A bulk donor with Weyl spin–orbit coupling, in a Zeeman field

In effective atomic units, H = ½p² + 0.2σ·p − 0.2σ_z − 1/r, with Pauli matrices σ. Enclose E, the lowest level with J_z = L_z + σ_z/2 = −3/2, in the 3D continuum.

Bounds are rounded outwards (lower ones down, upper ones up). Gaps and percentages come from the printed numbers.

Without the attraction, H₀ has the lowest band ½p² − √((0.2p_x)² + (0.2p_y)² + (0.2p_z − 0.2)²). At its minimum the spin lies along the field, and the energy is E₀ = −0.2²/2 − 0.2 = −0.22.

Absorbing the coupling into a matrix gauge field costs at most (0.04 + 0.04 + 0.04)/2, so the diamagnetic inequality gives E ≥ −0.5 − 0.06 − 0.2 = −0.76. Giving 0.355p² to the attraction puts its lowest level in this sector, n = 2, at −0.125/0.71. Then the band of H₀ − 0.355p² starts at −0.2²/0.58 − 0.2 = −39/145. Together, E ≥ −0.44503. From above, the trial function r e^(−λr) with nℓ, m, spin = 2p, −1, ↓ has ⟨H⟩ = 0.5λ² − 0.5λ + 0.2, and λ = 0.5 gives E ≤ 0.075.

To prove E ≥ ε, show that H − ε has no negative eigenvalue. For a share t of the kinetic energy, write H − ε = [t(p² + λ²)/2 − 1/r] + W. The bracket is diagonal in the Sturmians, which are Coulomb functions with the common exponent λ and ⟨1/r⟩ = 1, here times i^ℓ. Its entries are tλn − 1, with n = radial nodes + ℓ + 1, so only the first few are negative. If W ≥ 0, then W ≥ WP(PWP)⁻¹PW for any projector P (Aronszajn), and with P on a few Sturmians that leaves a finite matrix. For one function φ, with w = ⟨s, Wφ⟩ on each Sturmian s, the determinant changes sign, so that one negative eigenvalue is lifted, if ⟨φ, Wφ⟩ + Σw²/(tλn − 1) < 0. Sturmians left out of a table have w = 0.

Take t = 0.6, λ = 0.6 and ε = −0.359. Then the band of H₀ − 0.3p² starts at −0.2²/0.8 − 0.2 = −0.25. That is at least ε + tλ²/2 = −0.251, so W ≥ 0. For the single Sturmian φ with nℓ, m, spin = 2p, −1, ↓,
  Wφ = [0.48/r + 0.179 + 0.2σ·p − 0.2σ_z]φ.
The table has each operator's element between s and φ at λ = 1. By scaling, w is their sum with the weights 0.179/0.6 ≈ 0.29833, 0.2 and −0.2/0.6 ≈ −0.33333, plus 0.48 for s = φ.
s (nℓ, m, spin) | overlap | σ·p | σ_z | w | tλn − 1 | w²/(tλn − 1)
2p, −1, ↓ | 2 | 0 | −2 | 1.743 | −0.28 | −10.85
3p, −1, ↓ | −1 | 0 | 1 | −0.6317 | 0.08 | 4.988
3d, −1, ↓ | 0 | −1 | 0 | −0.2000 | 0.08 | 0.5000
3d, −2, ↑ | 0 | 2 | 0 | 0.4000 | 0.08 | 2.000
The last column and ⟨φ, Wφ⟩ = 1.743 add up to −1.6 < 0. That lifts the bracket's only negative entry, so E ≥ −0.359.

Now P takes all Sturmians with n ≤ N. The upper bound is Rayleigh–Ritz's in the same shells, with its own λ, and both are checked in interval arithmetic.
N | functions | λ | t | lower | upper | gap/binding | seconds, given λ
2 | 1 | 0.55 | 0.65 | −0.356 | 0.08 | 6.6 | 0.008
3 | 4 | 0.5 | 0.55 | −0.316 | −0.268 | 0.72 | 0.01
4 | 9 | 0.5 | 0.47 | −0.2965 | −0.2827 | 0.21 | 0.01
6 | 25 | 0.5 | 0.418 | −0.28677 | −0.28645 | 0.0048 | 0.01
8 | 49 | 0.4 | 0.53 | −0.2865623 | −0.2865588 | 5.3e-5 | 0.01
11 | 100 | 0.5 | 0.41 | −0.2865602165 | −0.2865602127 | 5.7e-8 | 0.02
The binding energy obeys 0.0665602127 ≤ E₀ − E ≤ 0.0665602165, and relative gaps use its lower end. The earlier lower bounds fall short of the best upper one by 711% (diamagnetic inequality), 238% (shared kinetic energy) and 109% (one-function projection).

Perturbation theory from −1/8 adds 0.2 at first order, and −0.1 (ℓ = 2) at second order. Its total, −0.025, is above the best upper bound by 393% of the binding energy.

Keeping only the lowest angular momenta, at N = 8 and the same λ, with t searched afresh:
max ℓ | its weight in ψ at N = 11 (uncertified) | lower | upper
1 | 0.0275 | −0.41 | 0.08
2 | 0.6356 | −0.317 | −0.268
3 | 0.2723 | −0.2960 | −0.2831
4 | 0.0558 | −0.2880 | −0.28600
5 | 0.0078 | −0.28668 | −0.286489

The best Ritz function's moments (uncertified), with the first trial's in brackets, are ⟨1/r⟩ ≈ 0.137 (0.250), ⟨r⟩ ≈ 8.66 (5.00), ⟨σ·p⟩ ≈ −0.307 (0) and ⟨σ_z⟩ ≈ 0.936 (−1.00).

Varying a factor on the coupling:
factor | E₀ | binding at least | at most
0.3 | −0.2018 | 0.056567 | 0.056569
0.7 | −0.2098 | 0.061013 | 0.061014
1 | −0.22 | 0.066560 | 0.066561
1.4 | −0.2392 | 0.076652 | 0.076653

The sector's lowest level of H + gσ_z is concave in g, and its slope is the mean ⟨σ_z⟩. So the chords between lower bounds at ±g and E ≤ −0.2865602127 enclose that mean.
g | lower at g | lower at −g | mean ≥ | ≤
0.06 | −0.2323619422 | −0.3437230306 | 0.903 | 0.953
0.006 | −0.2809557155 | −0.2921910878 | 0.9340 | 0.9385
0.0006 | −0.2859985352 | −0.2871221612 | 0.93612 | 0.93659